Replacing the long-range repulsion in an 11-dot piece of the triangular lattice by a short-range lower bound

The dots, with one orbital each, lie on a triangular grid:

 1   2   3
   4   5       6
     7   8   9  10
      11

The 17 nearest-neighbour bonds are 1–2–3, 4–5, 7–8–9–10, 1–4, 2–4, 2–5, 3–5, 4–7, 5–7, 5–8, 6–9, 6–10, 7–11 and 8–11. The Hamiltonian is H = −t Σ hᵢⱼ + U Σ nᵢ↑nᵢ↓ + Σ Vᵢⱼnᵢnⱼ, where hᵢⱼ = Σσ (c†ᵢσ cⱼσ + h.c.) hops along a bond. Here t = 1 and U = 20, so energies are in units of t. The last sum has each pair of dots once. At r spacings apart, Vᵢⱼ is 6/r rounded to 0.01.

E₀ is the lowest energy of this finite extended Hubbard model with four electrons. How much of the repulsion can a short-range model keep, while staying below it as an operator?

Bounds are rounded outwards (lower ones down, upper ones up), and the uniform repulsion W is rounded down. Errors come from the printed numbers.

Up to one-body terms the repulsion is ½Σᵢⱼ Vᵢⱼnᵢnⱼ, with Vᵢᵢ = U. Some of its rows are:
dot 1: 20.00, 6.00, 3.00, 6.00, 3.46, 1.66, 3.00, 2.27, 1.73, 1.38, 2.00
dot 2: 6.00, 20.00, 6.00, 6.00, 6.00, 2.27, 3.46, 3.00, 2.27, 1.73, 2.27
dot 3: 3.00, 6.00, 20.00, 3.46, 6.00, 3.46, 3.00, 3.46, 3.00, 2.27, 2.27
dot 4: 6.00, 6.00, 3.46, 20.00, 6.00, 2.00, 6.00, 3.46, 2.27, 1.66, 3.00
dot 5: 3.46, 6.00, 6.00, 6.00, 20.00, 3.00, 6.00, 6.00, 3.46, 2.27, 3.46
dot 6: 1.66, 2.27, 3.46, 2.00, 3.00, 20.00, 2.27, 3.46, 6.00, 6.00, 2.27

Put xᵢ = nᵢ − ρᵢ, with ρ = (0.7, 0.29, 0.48, 0.24, 0.24, 0.24, 0.19, 0.16, 0.14, 0.63, 0.69) rounded from the density of H's numerical ground state, so that Σxᵢ = 0; all eigenvalues below are on such neutral vectors. If V − W is positive semidefinite on them, dropping ½x·(V − W)x can only lower the energy. This is Onsager's argument, and it leaves the repulsion W and a one-body potential. The simpler model's ground state, tried in the full H, also gives an upper bound. A uniform on-site W can be as large as V's least eigenvalue, 11.707, whose charge pattern is (0.19, −0.11, −0.14, −0.33, 0.53, −0.06, 0.10, −0.59, 0.37, −0.13, 0.18). With W = 11.7, the dropped term's mean in H's numerical ground state is spread over V's eigenvectors as follows.

eigenvalue v | ⟨x²⟩ along it | ½(v − 11.7)⟨x²⟩
11.707 | 0.2393 | 0.001
12.206 | 0.2446 | 0.062
12.807 | 0.2638 | 0.146
12.909 | 0.3391 | 0.205
13.940 | 0.3444 | 0.386
15.075 | 0.1963 | 0.331
15.676 | 0.2320 | 0.461
18.470 | 0.1504 | 0.509
22.711 | 0.0621 | 0.342
27.639 | 0.0198 | 0.158

A small semidefinite program then chooses, for each of three ranges, a W that is positive semidefinite on neutral vectors and makes that mean nearly least, and V − W ⪰ 0 is checked exactly after rounding. The longest-ranged W is not shown. The table has each entry where some W isn't 0.

dot or pair | V | W on-site | W up to one bond
1 | 20.00 | 13.45 | 16.03
2 | 20.00 | 12.30 | 15.11
3 | 20.00 | 13.20 | 16.11
4 | 20.00 | 11.96 | 15.58
5 | 20.00 | 11.27 | 15.13
6 | 20.00 | 13.37 | 14.16
7 | 20.00 | 11.66 | 16.57
8 | 20.00 | 10.08 | 14.27
9 | 20.00 | 12.45 | 14.45
10 | 20.00 | 13.64 | 16.16
11 | 20.00 | 14.02 | 16.10
1–2 | 6.00 | 0 | 1.76
1–4 | 6.00 | 0 | 2.02
2–3 | 6.00 | 0 | 2.21
2–4 | 6.00 | 0 | 1.68
2–5 | 6.00 | 0 | 1.76
3–5 | 6.00 | 0 | 1.98
4–5 | 6.00 | 0 | 1.86
4–7 | 6.00 | 0 | 2.38
5–7 | 6.00 | 0 | 2.07
5–8 | 6.00 | 0 | 1.41
6–9 | 6.00 | 0 | 0.98
6–10 | 6.00 | 0 | 1.57
7–8 | 6.00 | 0 | 2.07
7–11 | 6.00 | 0 | 2.76
8–9 | 6.00 | 0 | 1.52
8–11 | 6.00 | 0 | 1.52
9–10 | 6.00 | 0 | 1.59

Each interacting model's energy is certified by Cholesky factorization in every spin sector, in about 0.8 s. The best determinant found, with Sᶻ = 1, gives 9.118, which is 0.418 above the last row's upper bound. Errors are measured from that bound, as shares of this correlation energy.

W | largest eigenvalue of V − W | dropped term's mean in H's state | Σ⟨nᵢ↑nᵢ↓⟩ in the simpler model | E₀ ≥ | E₀ ≤ | lower bound's error
none (Hartree) | 27.64 | 14.838 | 0.68 | −19.535 | 24.157 | 6755%
uniform on-site | 15.94 | 2.601 | 0.05 | 4.510 | 11.314 | 1002%
on-site | 14.88 | 1.617 | 0.04 | 5.999 | 11.258 | 646%
up to one bond | 8.54 | 0.458 | 0.02 | 8.192 | 8.793 | 122%
up to two bonds | 2.90 | 0.197 | 0.01 | 8.492 | 8.711 | 50%
all of V | 0.00 | 0.000 | 0.01 | 8.699 | 8.700 | –

A lower bound loses the dropped mean plus whatever the simpler model gains by relaxing: in the row “on-site”, 1.617 + 1.084 = 2.701. Cutting V off in the fluctuations x, while keeping the one-body potential, isn't safe. Taking U alone or U and the bonds' Vᵢⱼ as W leaves least eigenvalues of −8.29 and −8.67 in V − W, and gives energies of about 13.417 and 8.579, the first of which is above E₀.